Ground-state energy of soft matter in 5 dimensions with the dome-shaped repulsion max(0, 1 − (r/2.1)²)²

Identical classical particles lie in 5 dimensions at mean density 1, with the pair energy v(r) = max(0, 1 − (r/2.1)²)². They may coincide. Bound e₀, the infimum of the energy per particle e over all periodic configurations, with any cell and any number of particles in it.

Bounds are rounded outwards (lower ones down, upper ones up) after allowing for numerical error, which can move even a round value. Unless stated otherwise, gaps come from the printed bounds, and shares of the gap are rounded so that they add up.

Poisson summation gives, for any smooth and rapidly falling radial h,
e = [ĥ(0) − h(0)]/2 + ½ Σ n (v − h)(r) + ½ Σ m ĥ(k),
where n is the mean number of partners at distance r, m ≥ 0 is the Bragg intensity at |k| > 0 (1 for each reciprocal vector of a lattice), and transforms use exp(−2πik·x). The first term is Cohn and Kumar's bound if h ≤ v and ĥ ≥ 0. Numerically v̂(0) = 27.30, and v̂ dips to −0.33 at k = 0.71, so h = v isn't allowed. The D₅* crystal has its first Bragg shell at 1.231, and putting that at the dip would take (1.231/0.71)⁵ = 16 particles per site.

The best trial crystal from a wider scan, and four of its rivals, with each pair on a site costing v(0) = 1. Both v and e use the unrounded r, and e covers all shells, with the tail bounded.
crystal | per site | first three r (n) on other sites | v(r) | e, at most
D₅ | 13 | 2.056 (520), 2.908 (1170), 3.562 (3120) | 0.00169, 0, 0 | 6.440
D₅ | 14 | 2.087 (560), 2.952 (1260), 3.615 (3360) | 0.000151, 0, 0 | 6.543
D₅ | 12 | 2.024 (480), 2.862 (1080), 3.505 (2880) | 0.00509, 0, 0 | 6.73
D₅ | 15 | 2.116 (600), 2.993 (1350), 3.665 (3600) | 0, 0, 0 | 7.01
A₅⁺³ | 14 | 2.038 (420), 2.497 (420), 3.223 (1848) | 0.00333, 0, 0 | 7.21
Thick alternating slabs of two crystals do better: D₅ with 14 per site (volume 0.95 per particle, e ≤ 6.793) and D₅ with 13 per site (volume 1.01 per particle, e ≤ 6.362). The lever rule gives them 1/6 and 5/6 of the particles, so e₀ ≤ 6.434.

A certificate of degree 3. With x = 0.4πr² and y = πk²/0.4, the transform takes x, x², x³ times e⁻ˣ to 2.5 − y, 8.75 − 7y + y², 39.375 − 47.25y + 13.5y² − y³ times 0.4^(−5/2) e⁻ʸ. So
h = (0.998 + 0.0485x + 0.182x² − 0.041x³) e⁻ˣ has
ĥ = 0.4^(−5/2) (1.097375 + 0.61475y − 0.3715y² + 0.041y³) e⁻ʸ.
Interval arithmetic proves h ≤ v and ĥ ≥ 0. It's nearly tight at r = 0 (v = 1.000, h = 0.9980), r = 2.08 (v = 0.0003594, h = 0.0002290) and k = 0.81 (ĥ = 0.00061). With ĥ(0) = 10.844 it gives e₀ ≥ 4.9.

Higher degrees, verified in the same way, with the best of five widths. Gaps are relative to the upper bound. The shells (uncertified) are the first with a weight over 0.001 in the relaxed optimum, the cheapest n, m ≥ 0 that obey Poisson's formula to that degree. No configuration need have them.
degree | x/πr² | r (n) | k (m) | lower bound | gap | seconds (for that width)
3 | 0.4 | 0 (9.71), 2.079 (641) | 0.805 (59.8) | 4.98 | 23% | 0.03
7 | 0.4 | 0 (10.8), 2.073 (591), 3.237 (3379) | 0.773 (50.2), 1.205 (278) | 5.573 | 13% | 0.04
15 | 0.4 | 0 (10.9), 2.071 (580), 3.153 (2429) | 0.768 (48.7), 1.168 (203) | 5.679 | 12% | 0.06
27 | 0.5 | 0 (10.9), 2.071 (580), 3.144 (2361) | 0.768 (48.6), 1.166 (198) | 5.685 | 12% | 0.1
Degree 41 gave no better verified bound. So 5.685 ≤ e₀ ≤ 6.434.

The gap, from unrounded values, shell by shell in the best trial state (within a slab, m is multiplied by its density):
crystal, per site | shell | n or m | share of gap
D₅, 14 | r = 0 | 13 | under 0.1%
D₅, 14 | r = 2.066 | 560 | 0.1%
D₅, 14 | k = 0.685 | 10.5 | 7.7%
D₅, 14 | k = 0.765 | 33.7 | under 0.1%
D₅, 13 | r = 0 | 12 | under 0.1%
D₅, 13 | r = 2.06 | 520 | 2.3%
D₅, 13 | k = 0.686 | 9.9 | 34.3%
D₅, 13 | k = 0.767 | 31.7 | under 0.1%
The density difference between the slabs, which is intensity near k = 0, supplies 0.4%. Farther shells supply 55.2%.

The last h also proves e₀ ≥ 6.185ρ − 0.5 at every density ρ. If no two particles are closer than r₀, h ≤ v is only needed beyond it, and degree 41 gives e ≥ 5.812 for r₀ = 0.2, e ≥ 6.142 for r₀ = 0.3 and e ≥ 8.03 for r₀ = 0.5. So no configuration that keeps all particles 0.5 apart can reach e₀.